A correlation in the lattice gas on the CdSO₄ net with two types of bond

The infinite CdSO₄ net has sites A and B in each cell (x,y,z). With a bare letter meaning cell 0, the bonds of type 1 are the translates of A–B and A–B(0,0,−1); those of type 2 are the translates of A–A(0,1,0) and B–B(1,0,0). Each site holds n = 0 or 1 particles. The Boltzmann weight has a factor 2^(nᵢnⱼ) for each bond of type 1 and (1/8)^(nᵢnⱼ) for each bond of type 2. Bound ⟨nᵢnⱼ⟩ on sites A and A(0,1,0), averaged over the lattice's symmetries, in any periodic Gibbs state.

Bounds are rounded outwards (lower ones down, upper ones up), and the gaps between them come from the printed numbers.

Averaging over lattice symmetries keeps a state Gibbs. In a Gibbs state any finite set of free sites has Boltzmann probabilities given its boundary (the Dobrushin–Lanford–Ruelle equations), but the boundary's distribution is unknown. So any quantity's average lies between its least and greatest conditional mean, and terms that average to zero by symmetry may be added to it first. The tables give these conditional means, with one boundary state for each distinct row of means, and in each ⟨X⟩ is the wanted average.

Let site 0 = A be free, with the boundary 1 = B, 2 = B(0,0,−1), 3 = A(0,1,0), 4 = A(0,−1,0). Take X = (n₀n₃ + n₀n₄)/2, Y = n₀, V = (n₁ + n₂)/2 and W = (n₃ + n₄)/2. By symmetry ⟨Y⟩ = ⟨V⟩ and ⟨V⟩ = ⟨W⟩.
boundary | odds 0:1 | X | Y | V | W | X + (1/74)(Y − V) + (1/104)(V − W) | X + (1/7)(Y − V)
0000 | 1:1 | 0 | 1/2 | 0 | 0 | 0.007 | 1/14
0001 | 8:1 | 1/18 | 1/9 | 0 | 1/2 | 0.052 | 1/14
0011 | 64:1 | 1/65 | 1/65 | 0 | 1 | 23/3848 | 0.018
0100 | 1:2 | 0 | 2/3 | 1/2 | 0 | 0.007 | 0.024
0101 | 4:1 | 1/10 | 1/5 | 1/2 | 1/2 | 0.096 | 0.057
0111 | 32:1 | 1/33 | 1/33 | 1/2 | 1 | 0.019 | −0.037
1100 | 1:4 | 0 | 4/5 | 1 | 0 | 0.007 | −0.029
1101 | 2:1 | 1/6 | 1/3 | 1 | 1/2 | 0.162 | 1/14
1111 | 16:1 | 1/17 | 1/17 | 1 | 1 | 0.046 | −0.076
X + (1/74)(Y − V) + (1/104)(V − W) is least at 0011, so ⟨X⟩ ≥ 23/3848. X + (1/7)(Y − V) is greatest at 0000, 0001 and 1101, so ⟨X⟩ ≤ 1/14.

Let sites 0 = A and 1 = A(0,1,0) be free, with the boundary 2 = B, 3 = B(0,0,−1), 4 = A(0,−1,0), 5 = B(0,1,0), 6 = B(0,1,−1), 7 = A(0,2,0). Take X = n₀n₁, Y = (n₂ + n₃ + n₅ + n₆)/4, V = (n₄ + n₇)/2 and W = (n₀ + n₁)/2. By symmetry ⟨Y⟩ = ⟨V⟩ and ⟨W⟩ = ⟨Y⟩.
boundary | odds 00:01:10:11 | X | Y | V | W | X − (1/17)(Y − V) − (1/16)(W − Y) | X − (3/47)(Y − V) + (3/31)(W − Y)
000000 | 8:8:8:1 | 1/25 | 0 | 0 | 9/25 | 7/400 | 0.075
000001 | 64:8:64:1 | 1/137 | 0 | 1/2 | 37/137 | 0.020 | 0.065
000010 | 4:8:4:1 | 1/17 | 1/4 | 0 | 7/17 | 0.034 | 0.059
000011 | 32:8:32:1 | 1/73 | 1/4 | 1/2 | 21/73 | 0.026 | 0.033
000110 | 2:8:2:1 | 1/13 | 1/2 | 0 | 6/13 | 0.050 | 0.041
000111 | 16:8:16:1 | 1/41 | 1/2 | 1/2 | 13/41 | 0.036 | 0.007
001001 | 512:64:64:1 | 1/641 | 0 | 1 | 65/641 | 0.054 | 0.075203
001010 | 32:64:4:1 | 1/101 | 1/4 | 1/2 | 35/101 | 0.019 | 0.035
001011 | 256:64:32:1 | 1/353 | 1/4 | 1 | 49/353 | 0.054 | 0.040
001110 | 16:64:2:1 | 1/83 | 1/2 | 1/2 | 34/83 | 0.018 | 0.003
001111 | 128:64:16:1 | 1/209 | 1/2 | 1 | 41/209 | 0.053 | 0.007
010010 | 2:4:4:1 | 1/11 | 1/2 | 0 | 5/11 | 0.064 | 0.055
010011 | 16:4:32:1 | 1/53 | 1/2 | 1/2 | 19/53 | 0.028 | 0.005
010110 | 1:4:2:1 | 1/8 | 3/4 | 0 | 1/2 | 0.097 | 0.053
010111 | 8:4:16:1 | 1/29 | 3/4 | 1/2 | 11/29 | 0.043 | −0.017
011011 | 128:32:32:1 | 1/193 | 1/2 | 1 | 33/193 | 0.055 | 0.005
011110 | 8:32:2:1 | 1/43 | 3/4 | 1/2 | 18/43 | 0.029 | −0.025
011111 | 64:32:16:1 | 1/113 | 3/4 | 1 | 25/113 | 0.057 | −0.026
110110 | 1:4:4:2 | 2/11 | 1 | 0 | 6/11 | 0.151 | 0.074
110111 | 4:2:16:1 | 1/23 | 1 | 1/2 | 10/23 | 0.049 | −0.043
111111 | 32:16:16:1 | 1/65 | 1 | 1 | 17/65 | 0.062 | −0.056
X − (1/17)(Y − V) − (1/16)(W − Y) is least at 000000, so ⟨X⟩ ≥ 7/400. X − (3/47)(Y − V) + (3/31)(W − Y) is greatest at 001001, so ⟨X⟩ ≤ 0.0753.

Using every such identity gives a linear program for the boundary states' probabilities. Each row below adds one set of free sites, which replaces any that it contains. Gaps are relative to |⟨nᵢnⱼ⟩|, which is 0.0365 at the last row's midpoint.
region added | unknowns | ⟨nᵢnⱼ⟩ ≥ | ⟨nᵢnⱼ⟩ ≤ | gap | time
each single site | 9 | 0.006 | 0.072 | 181% | 0.01 s
A, A(0,1,0) | 24 | 0.018 | 0.058 | 110% | 0.01 s
B(0,0,−1), A | 45 | 0.021 | 0.055 | 93% | 0.03 s
A, A(0,1,0), A(0,2,0) | 105 | 0.026 | 0.045 | 52% | 0.04 s
B(0,0,−1), A, A(0,1,0) | 276 | 0.027 | 0.044 | 47% | 0.1 s
A, A(0,1,0), A(0,2,0), A(0,3,0) | 480 | 0.029 | 0.043 | 38% | 0.3 s
A, B, A(0,1,0), A(0,0,1), A(0,1,1) | 1,104 | 0.030 | 0.042 | 33% | 3 s
A, B, A(0,1,0), B(0,1,0), A(0,0,1), A(0,1,1) | 1,000 | 0.031 | 0.042 | 30% | 3 s

In row 5, the range is [0.001, 0.167] from one region and its own symmetries alone, [0.019, 0.067] with identities between single sites and [0.027, 0.045] with those between pairs. The largest shifts, in total variation, that each neighbour alone can cause in a site's distribution sum to as much as 2×1/6 + 2×7/15 ≈ 1.27, so Dobrushin's criterion does not apply. With the weight 2^(nᵢnⱼ) changed to w^(nᵢnⱼ), row 5 gives [0.023, 0.028] at w = 5/4, [0.025, 0.033] at w = 3/2, [0.026, 0.071] at w = 3 and [0.023, 0.128] at w = 5.